A sum of squares for two coupled anharmonic coordinates

(a) A particle in two dimensions has H = −∇² + V with V = x⁴ + x³y/4 + 4y⁴ (ħ²/2m = 1). E₀ is its lowest energy. Enclose E₀ between a sum of squares and a Gaussian.
(b) As in (a), with V = x⁴ + x³y/2 + 4y⁴.

Bounds are rounded outwards (lower ones down, upper ones up). Gaps and percentages come from the rounded numbers as printed.

(a) For any real vector field W, H = ΣAᵢ†Aᵢ + U with Aᵢ = ∂ᵢ + Wᵢ and U = V + div W − |W|². So E₀ ≥ min U.

W = (x, y) has div W = 2 and |W|² = x² + y², so
  U = x⁴ + x³y/4 + 4y⁴ − x² − y² + 2
    = (x² + xy/8 − y²/2 − 1/2)² + (15/4)(xy/60 + y² − 1/5)² + (59/60)(xy + 9/118)² + 1505/944
and E₀ ≥ 1505/944 > 1.59.

W = (x, 3y/2) has div W = 5/2 and |W|² = x² + 9y²/4, so
  U = x⁴ + x³y/4 + 4y⁴ − x² − 9y²/4 + 5/2
    = (x² + xy/8 − y²/8 − 1/2)² + (255/64)(xy/255 + y² − 28/85)² + (239/1020)(xy + 69/239)² + y²/4 + 1719/956
and E₀ ≥ 1719/956 > 1.79.

W = (x, 3y/2) has div W = 5/2 and |W|² = x² + 9y²/4, so
  U = x⁴ + x³y/4 + 4y⁴ − x² − 9y²/4 + 5/2
    = (x² + xy/8 − y²/8 − 1/2)² + (255/64)(xy/255 + y² − 76/255)² + (239/1020)(xy + 137/478)² + 7177/3824
and E₀ ≥ 7177/3824 > 1.87.

Upper bound. Let ψ² be Gaussian with covariance C = [[α, κ], [κ, β]] and mean 0, so that its kinetic energy is tr C⁻¹/4. Here ⟨V⟩ = 3α² + 3ακ/4 + 12β². With α = 2/5, β = 1/5 and κ = 0, E₀ ≤ (5/8 + 5/4) + (12/25 + 12/25) = 567/200 < 2.84.

So 1.87 ≤ E₀ ≤ 2.84, a gap of 35% of the zero-point energy. Numerically (uncertified) E₀ ≈ 2.743. On the same scale the lower bounds 1.59, 1.79 and 1.87 miss it by 42%, 35% and 32%, and the upper by 3.5%.

(b) W = (x, y) has div W = 2 and |W|² = x² + y², so
  U = x⁴ + x³y/2 + 4y⁴ − x² − y² + 2
    = (x² + xy/4 − y²/2 − 1/2)² + (15/4)(xy/30 + y² − 1/5)² + (14/15)(xy + 9/56)² + 353/224
and E₀ ≥ 353/224 > 1.57.

W = (x, 3y/2) has div W = 5/2 and |W|² = x² + 9y²/4, so
  U = x⁴ + x³y/2 + 4y⁴ − x² − 9y²/4 + 5/2
    = (x² + xy/4 − y²/4 − 1/2)² + (63/16)(xy/63 + y² − 20/63)² + (55/126)(xy + 73/220)² + 3177/1760
and E₀ ≥ 3177/1760 > 1.80.

Upper bound. Here ⟨V⟩ = 3α² + 3ακ/2 + 12β². With α = 2/5, β = 1/5 and κ = 0, E₀ ≤ (5/8 + 5/4) + (12/25 + 12/25) = 567/200 < 2.84.

So 1.80 ≤ E₀ ≤ 2.84, a gap of 38% of the zero-point energy. Numerically (uncertified) E₀ ≈ 2.740. On the same scale the lower bounds 1.57 and 1.80 miss it by 43% and 34%, and the upper by 3.6%.